CN¹²⁺ at a bond length of 2.5, 4pπ state: a lower bound for an excited state, by cutting at its nodes

An electron moves around two fixed nuclei on the z axis: A, of charge 7, at z = −1.25, and B, of charge 6, at z = 1.25. Its distances are a from A and b from B. In atomic units, without the constant Coulomb energy between A and B,
  H = −∇²/2 + V, with V = −7/a − 6/b.
Use the prolate spheroidal coordinates λ = 2(a + b)/5 and μ = 2(a − b)/5, and let p = λ² − μ², so that λ ≥ 1, −1 ≤ μ ≤ 1 and V = 4μ/(5p) − 52λ/(5p). The eigenfunctions with angular momentum 1 about the axis can be taken to be (x + iy) times a function of λ times a function of μ. E is the energy of the one with two nodes in λ and no nodes in μ, named here by its united-atom limit. Numerically, E ≈ −3.00067 (computed). The task is to prove E ≥ −3.007 without a basis set.

With the factor x + iy taken out, 3.125p(H + 3.007) acts as the sum of
  L = −(λ² − 1)∂²/∂λ² − 4λ∂/∂λ + 9.396875λ² − 32.5λ and
  M = −(1 − μ²)∂²/∂μ² + 4μ∂/∂μ + 2.5μ − 9.396875μ².
Let F be L's eigenvalue with two nodes, and G be M's with no nodes. If −3.007 is replaced by a higher energy, F + G falls, because p > 0, and it vanishes at E. So the claim is that F + G ≥ 0. Numerically F ≈ 3.2357 and G ≈ −3.1541, so the two lower bounds can afford to lose 0.0816 between them.

To bound an eigenvalue with n nodes, cut the range at any n points. Vanishing there is n conditions, so by the min–max principle the eigenvalue is at least the lowest of the pieces' own lowest eigenvalues, for functions that vanish at the cuts. Nothing is lost if the cuts are at the true nodes. By Barta's inequality, a piece's lowest eigenvalue is at least the infimum of w = Lφ/φ, or Mφ/φ, for any smooth φ that is positive inside it. Take φ to be exp(−S) times a factor that vanishes at the cuts, with separate coefficients in S on each piece. Each round works on one variable, and first tries moving its cuts, if any are free to move. If there are none, or that wins back too little of the loss, it adds a term instead. The terms to try are drawn at random from a short list, with some constants sized from the computed mean of λ on its outermost piece. They are judged by the total over the pieces, since moving the cuts can share out a gain. Optimized values are only computed. The losses come from the printed numbers, as does the final percentage, which is rounded up.

A hydrogen-like 4p orbital with this energy has its radial nodes at r ≈ 0.564 and 1.48. At that distance from the axis in the midplane, λ = √(1 + 0.64r²), so first cut at λ = 1.1 and 1.5. With only λ in S, some piece has no bound (computed), so include ln(λ) too.
On 1 ≤ λ ≤ 1.1, with φ = (1.1 − λ) exp(−αλ − β ln(λ)),
  w = −β(λ² − 1)/λ² + 4β + (4α − 32.5)λ + 9.396875λ² − 2β(λ² − 1)/(λ(1.1 − λ)) − 2α(λ² − 1)/(1.1 − λ) + 4λ/(1.1 − λ) − (β/λ + α)²(λ² − 1).
The best choice is α ≈ 21.5 and β ≈ −12.5, for which inf w ≈ 52.9.
On 1.1 ≤ λ ≤ 1.5, with φ = (1.5 − λ)(λ − 1.1) exp(−αλ − β ln(λ)),
  w = −β(λ² − 1)/λ² + 4β + (4α − 32.5)λ + 9.396875λ² + 2β(2.6 − 2λ)(λ² − 1)/(λ(1.5 − λ)(λ − 1.1)) − (2 + 10.4λ − 10λ²)/((1.5 − λ)(λ − 1.1)) + 2α(2.6 − 2λ)(λ² − 1)/((1.5 − λ)(λ − 1.1)) − (β/λ + α)²(λ² − 1).
The best choice is α ≈ −10.277 and β ≈ 20.079, for which inf w ≈ 8.3.
On λ ≥ 1.5, with φ = (λ − 1.5) exp(−αλ − β ln(λ)),
  w = −β(λ² − 1)/λ² + 4β + (4α − 32.5)λ + 9.396875λ² + 2β(λ² − 1)/(λ(λ − 1.5)) + 2α(λ² − 1)/(λ − 1.5) − 4λ/(λ − 1.5) − (β/λ + α)²(λ² − 1).
The best choice is α ≈ 2.3554 and β ≈ 0.06700, for which inf w ≈ −13.5.

μ needs no cut.
On −1 ≤ μ ≤ 1, with φ = exp(−αμ),
  w = −α²(1 − μ²) + (2.5 − 4α)μ − 9.396875μ².
The best choice is α ≈ 0.625, for which inf w ≈ −9.4.

Round 1. The bounds lose 17 on F and 6.2 on G, so work on F. The lowest piece is λ ≥ 1.5. A piece's level rises as it shrinks, so adjust the cuts numerically, towards equal bounds. Rounded, the new cuts are at λ = 1.307 and 2.078, and inf w on the pieces is 2.69, 2.66 and 2.70.

Round 2. The bounds lose 0.58 on F and 6.2 on G, so work on G. The best S is about 0.625μ, for which w is −7.7, −2.6, −0.4, −1.8 and −6.2 at μ = −0.9, −0.5, 0, 0.4 and 0.8. Try another term in S:
  term | inf w
  μ² | −3.688
  μ³ | −9.397
  1/(2 + μ) | −5.136
  ln(2 − μ) | −3.297
Keep ln(2 − μ), so that S = αμ + β ln(2 − μ).

Round 3. The bounds lose 0.58 on F and 0.14 on G, so work on F. An attempt to move the cuts gains little. The piece whose bound is furthest below its own computed level is λ ≥ 2.078, where the best S is about 3.065λ − 2.87 ln(λ), for which w is 124.50, 5.26, 3.16, 8.59 and 20.10 at λ = 2.1, 2.4, 3.1, 4.6 and 7.6. Try another term in S:
  term | inf w on each piece
  ln(1 + λ) | 2.75, 2.67, 3.90
  λ³ | 2.75, 2.67, 2.70
  1/(5 + λ) | 2.75, 2.67, 3.89
On the unbounded piece, λ² or λ³ would send w to −∞, so neither is ever used there, and the last entry in such a row is just the old bound.
Keep ln(1 + λ), which has the highest total, so that S = αλ + β ln(λ) + γ ln(1 + λ).

Round 4. The bounds lose 0.57 on F and 0.14 on G, so work on F. The lowest piece is 1.307 ≤ λ ≤ 2.078. A piece's level rises as it shrinks, so adjust the cuts numerically, towards equal bounds. Rounded, the new cuts are at λ = 1.3018 and 2.0577, and inf w on the pieces is 3.183, 3.181 and 3.184.

Round 5. The bounds lose 0.055 on F and 0.14 on G, so work on G. The best S is about 4.533μ + 6.9 ln(2 − μ), for which w is −3.15, −3.24, −2.90, −3.16 and −2.38 at μ = −0.9, −0.5, 0, 0.4 and 0.8. Try another term in S:
  term | inf w
  ln(2 + μ) | −3.258
  1/(2 + μ) | −3.256
  μ² | −3.289
  μ³ | −3.261
  μ⁴ | −3.235
Keep μ⁴, so that S = αμ + β ln(2 − μ) + γμ⁴.

Round 6. The bounds lose 0.055 on F and 0.081 on G, so work on G. The best S is about 4.7481μ + 7.34 ln(2 − μ) + 0.034μ⁴, for which w is −3.192, −3.230, −2.997, −3.152 and −2.206 at μ = −0.9, −0.5, 0, 0.4 and 0.8. Try another term in S:
  term | inf w
  ln(1 + μ²) | −3.207
  ln(2 + μ) | −3.228
  μ³ | −3.235
  1/(2 − μ) | −3.225
  μ⁶ | −3.206
Keep μ⁶, so that S = αμ + β ln(2 − μ) + γμ⁴ + δμ⁶.

Round 7. The bounds lose 0.055 on F and 0.052 on G, so work on F. An attempt to move the cuts gains little. The piece whose bound is furthest below its own computed level is λ ≥ 2.0577, where the best S is about 2.30126λ − 14.02 ln(λ) + 18 ln(1 + λ), for which w is 14.902, 3.225, 3.241, 5.662 and 51.018 at λ = 2.1, 2.4, 3, 4.6 and 7.6. Try another term in S:
  term | inf w on each piece
  1/λ | 3.188, 3.182, 3.251
  ln(5 + λ) | 3.188, 3.182, 3.209
  1/(1 + λ) | 3.188, 3.182, 3.234
Keep 1/λ, which has the highest total, so that S = αλ + β ln(λ) + γ ln(1 + λ) + δ/λ.

Round 8. The bounds lose 0.054 on F and 0.052 on G, so work on F. The lowest piece is 1.3018 ≤ λ ≤ 2.0577. A piece's level rises as it shrinks, so adjust the cuts numerically, towards equal bounds. Rounded, the new cuts are at λ = 1.30152 and 2.05657, and inf w on the pieces is 3.2114, 3.2114 and 3.2113.

Round 9. The bounds lose 0.024 on F and 0.052 on G, so work on G. The best S is about 4.9165μ + 7.675 ln(2 − μ) + 0.088μ⁴ − 0.031μ⁶, for which w is −3.201, −3.202, −3.083, −3.141 and −2.140 at μ = −0.9, −0.5, 0, 0.4 and 0.8. Try another term in S:
  term | inf w
  ln(2 + μ) | −3.199
  ln(1 + μ²) | −3.196
  μ³ | −3.202
  1/(2 − μ) | −3.192
  1/(2 + μ) | −3.199
Keep 1/(2 − μ), so that S = αμ + β ln(2 − μ) + γμ⁴ + δμ⁶ + η/(2 − μ).

The bounds are now about 3.2113 and −3.1916, whose sum is safely positive. So it is enough to prove F ≥ 3.2 and G ≥ −3.2. On each piece, try subsets of the terms, and keep the fewest that leave room for rounding. Round their coefficients one at a time, optimizing the rest again. With these rounded coefficients, each piece's inequality is one for a polynomial on an interval, and is proved by Bernstein subdivision:
  1 ≤ λ ≤ 1.30152: φ = (1.30152 − λ) exp(−S) with S = 10.67λ + 5.1 ln(λ) − 25 ln(1 + λ) gives w ≥ 3.2
  1.30152 ≤ λ ≤ 2.05657: φ = (2.05657 − λ)(λ − 1.30152) exp(−S) with S = 3.111λ − 1.57 ln(1 + λ) gives w ≥ 3.2
  λ ≥ 2.05657: φ = (λ − 2.05657) exp(−S) with S = 3.065λ + 26.13 ln(λ) − 29.7 ln(1 + λ) + 20/λ gives w ≥ 3.2
  −1 ≤ μ ≤ 1: φ = exp(−S) with S = 5.376μ + 10 ln(2 − μ) + 0.09μ⁴ − 0.03μ⁶ + 3/(2 − μ) gives w ≥ −3.2
Hence F + G ≥ 0, and E ≥ −3.007, which is within 0.22% of the computed E.